Free energy of a spin-1/2 Heisenberg cluster on a 3×4 cylinder

Quantum spins a, b, c, d, e, f, g, h, i, j, k, l of size 1/2 have H = ΣJ S·S′ = a·b + c·d + e·f + g·h + i·j + k·l − (a·e + a·i + b·c + b·f + b·j + c·g + c·k + d·h + d·l + e·i + f·g + f·j + g·k + h·l + j·k). With ħ and Boltzmann's constant 1, bound F = −T ln Z at T = 1.

Bounds are rounded outwards (lower ones down, upper ones up), and the gaps between them come from the printed numbers.

There are 2¹² = 4096 states. With X = S(S + 1) = 3/4, the means mₙ of Hⁿ over them are m₁ = 0, m₂ = ΣJ²XX′/3 = (6×(3/4)² + 15×(3/4)²)/3 = 63/16 and, with four triangles, aei, bfj, cgk and dhl, m₃ = (2/3)ΣΠ(JX) − ΣJ³XX′/6 = (2/3)(−4×27/64) − (−81/16)/6 = −9/32. Exact integer traces give the next ones as 10845/256, −3645/256, 2824011/4096, −4720275/8192.

Adding angular momenta, a·b ≥ −3/4, −e·(a + i) ≥ −1/2, −a·i ≥ −1/4, −c·(b + k) ≥ −1/2, −f·(b + g + j) ≥ −3/4, −j·(b + k) ≥ −1/2, c·d ≥ −3/4, −g·(c + k) ≥ −1/2, −d·(h + l) ≥ −1/2, e·f ≥ −3/4, g·h ≥ −3/4, −h·l ≥ −1/4, i·j ≥ −3/4 and k·l ≥ −3/4, so H ≥ −33/4. Likewise a·b ≤ 1/4, −(a·e + a·i + e·i) ≤ 3/4, −c·(b + k) ≤ 1, −(b·f + b·j + f·j) ≤ 3/4, c·d ≤ 1/4, −g·(c + f + k) ≤ 5/4, −(d·h + d·l + h·l) ≤ 3/4, e·f ≤ 1/4, g·h ≤ 1/4, i·j ≤ 1/4, −j·k ≤ 3/4 and k·l ≤ 1/4, so H ≤ 27/4.

Z/4096 is the mean over the spectrum of φ(x) = exp(−x), whose derivatives alternate in sign. A Gauss, Radau or Lobatto rule replaces the spectrum by a few weighted nodes with the same first K moments. It fixes none, one or both of those two ends as nodes, and the others are the roots of an orthogonal polynomial. By Hermite's remainder it overestimates Z if it has a node at −33/4, and otherwise underestimates it.
K = 2: Radau gives (7/128) φ(−33/4) + (121/128) φ(21/44) ≈ 209.3 + 0.6, so F ≥ −13.665.
   Radau gives (81/88) φ(−7/12) + (7/88) φ(27/4) ≈ 1.6495 + 0.0001, so F ≤ −8.818.
K = 3: Lobatto gives 0.026235 φ(−33/4) + 0.9268 φ(−5/46) + 0.04699 φ(27/4) ≈ 100.42 + 1.03 + 6×10⁻⁵, so F ≥ −12.938.
   Gauss, from the roots of 112x² + 8x − 441, gives 0.4910 φ((−1 − 4√193)/28) + 0.5090 φ((−1 + 4√193)/28) ≈ 3.703 + 0.072, so F ≤ −9.646.
K = 4: Radau, from the roots of 9488x² − 7720x − 33351, gives 0.005928 φ(−33/4) + 0.5897 φ(−1.512) + 0.4044 φ(2.325) ≈ 22.69 + 2.67 + 0.04, so F ≥ −11.553.
   Radau, from the roots of 2096x² + 2440x − 6917, gives 0.36552 φ(−2.4896) + 0.6218 φ(1.326) + 0.01272 φ(27/4) ≈ 4.407 + 0.165 + 1×10⁻⁵, so F ≤ −9.837.
K = 5: Lobatto, from the roots of 462448x² + 119576x − 1571641, gives 0.003093 φ(−33/4) + 0.4674 φ(−1.977) + 0.5216 φ(1.719) + 0.007870 φ(27/4) ≈ 11.84 + 3.38 + 0.09 + 9×10⁻⁶, so F ≥ −11.047.
   Gauss, from the roots of x³ + 0.37650x² − 10.732x − 1.2012, gives 0.16528 φ(−3.4156) + 0.6331 φ(−0.1116) + 0.2016 φ(3.151) ≈ 5.030 + 0.708 + 0.009, so F ≤ −10.066.
K = 6: Radau, from the roots of x³ − 0.8362x² − 9.745x + 3.062, gives 0.0009576 φ(−33/4) + 0.24204 φ(−2.8951) + 0.6045 φ(0.3090) + 0.1525 φ(3.422) ≈ 3.665 + 4.377 + 0.444 + 0.005, so F ≥ −10.457.
   Radau, from the roots of x³ + 1.8124442x² − 9.0604180x − 5.9399698, gives 0.112546 φ(−3.78967) + 0.58873 φ(−0.60662) + 0.2959 φ(2.584) + 0.002833 φ(27/4) ≈ 4.9792 + 1.0799 + 0.0223 + 3×10⁻⁶, so F ≤ −10.123.

Twenty traces took 34 s. Gaps are relative to −T ln 4096 − F, which is 1.88 at the last row's midpoint, and some odd K are skipped.
K | F ≥ | F ≤ | gap
6 | −10.457 | −10.123 | 18%
7 | −10.319 | −10.174 | 7.7%
8 | −10.222 | −10.185 | 2.0%
9 | −10.206 | −10.192 | 0.74%
10 | −10.1968 | −10.1938 | 0.16%
12 | −10.19481 | −10.19464 | 0.0090%
14 | −10.1947001 | −10.1946939 | 0.00033%
15 | −10.1946972 | −10.1946957 | 8.0×10⁻⁵%
For the lower bound at K = 6, the floor −6.44 from a certified diagonalization gives −10.291.

The susceptibility has χT = tr M²e^(−H/T)/Z, with M = ΣSᶻ. The same rules bound that trace, on the spectrum weighted by M², and it is divided by the opposite bound on Z. The mean of M² over all states is ΣX/3 = 3, that of M²H is (2/9)ΣJXX′ = −9/8, and higher powers of H give 81/8, −1221/128, 23565/256, −269049/2048. With K = 12:
T | F ≥ | F ≤ | χT ≥ | χT ≤
4 | −33.764 | −33.763 | 3.217 | 3.218
2 | −17.613 | −17.612 | 3.273 | 3.274
1 | −10.195 | −10.194 | 2.891 | 2.892
1/2 | −7.46 | −7.39 | 1.40 | 1.74
1/4 | −7.48 | −6.51 | 0.01 | no useful bound